A ring of 18 squares around 1/10 of a flux quantum

A · · · · ·
B C D E F G
H ○ ○ I J ·
K ○ ○ L M ·
N O P Q R ·

A flux f = 1/10 threads the hole ○, and the lettered unit squares are field-free, with Neumann walls. Bound the lowest eigenvalue λ₁ of the continuum magnetic Laplacian.

Bounds, including those on the difference between two levels, are rounded outwards (lower ones down, upper ones up). Gaps and that difference come from the printed bounds.

For an upper bound, let ψ have constant modulus, and let its phase change only across the strips from the hole to the outside: C, D, H, K, O and P of length 1; IJ and LM of length 2. They add like resistors, to Σ1/length = 7, so λ₁ ≤ (π/5)²/(18×7) ≤ 0.00314.

From below, split ψ into its means on the squares and a remainder, which costs at least π². That gives 1/λ₁ ≤ 1/a + 1/π², where a is the lowest level of the squares' graph Laplacian, with the phase π/5 on NO. Less 0.00201, that matrix has these Gaussian pivots:

square | neighbours | diagonal | pivot
A | B | 0.99799 | 0.998
B | A C H | 2.99799 | 1.996
C | B D | 1.99799 | 1.497
D | C E | 1.99799 | 1.330
E | D F I | 2.99799 | 2.246
F | E G J | 2.99799 | 2.553
G | F | 0.99799 | 0.606
H | B K | 1.99799 | 1.209
I | E J L | 2.99799 | 2.408
J | F I M | 2.99799 | 1.652
K | H N | 1.99799 | 1.156
L | I M Q | 2.99799 | 2.400
M | J L R | 2.99799 | 1.649
N | K O | 1.99799 | 1.123
O | N P | 1.99799 | 1.107
P | O Q | 1.99799 | 1.095
Q | L P R | 2.99799 | 1.389
R | M Q | 1.99799 | 6.5×10⁻⁵

All 18 are positive, so a > 0.00201 and λ₁ ≥ 0.00200. On Crouzeix–Raviart triangles of diameter h:

h | edges | Liu's bound | linear Ritz | gap/Ritz | time
1 | 123 | 0.00217 | 0.00255 | 15% | 20 ms
1/2 | 462 | 0.00226 | 0.00242 | 6.6% | 40 ms
1/4 | 1788 | 0.002306 | 0.002366 | 2.5% | 80 ms
1/8 | 7032 | 0.002323 | 0.002348 | 1.1% | 0.3 s

Given Liu's bound on a higher level, Lehmann–Goerisch with quartic elements encloses two.

f | graph bound | given | λ₁ | λ₂ | strips' bound
1/10 | 0.00200 | λ₃ ≥ 0.311 | 0.002334 to 0.002335 | 0.1712 to 0.1713 | π²/3150 ≤ 0.00314
1/5 | 0.00795 | λ₃ ≥ 0.339 | 0.009237 to 0.009238 | 0.1463 to 0.1464 | 2π²/1575 ≤ 0.0126
3/10 | 0.0174 | λ₃ ≥ 0.369 | 0.02029 to 0.02030 | 0.1187 to 0.1188 | π²/350 ≤ 0.0282
2/5 | 0.0292 | λ₃ ≥ 0.393 | 0.03400 to 0.03401 | 0.09409 to 0.09410 | 8π²/1575 ≤ 0.0502
9/20 | 0.0344 | λ₃ ≥ 0.4 | 0.04010 to 0.04011 | 0.08517 to 0.08518 | 9π²/1400 ≤ 0.0635
1/2 | 0.0367 | λ₃ ≥ 0.403 | 0.04279 to 0.04281 | 0.08153 to 0.08154 | π²/126 ≤ 0.0784

At f = 1/2 they avoid crossing by 0.0387 to 0.0388, and the lower quartic state has these probabilities, in percent and uncertified:

 2.2    ·    ·    ·    ·    ·
 1.8  3.4  5.9  8.2  9.6 10.3
 0.5    ○    ○  8.7  9.3    ·
 0.1    ○    ○  8.3  8.9    ·
 0.6  2.0  4.6  7.2  8.4    ·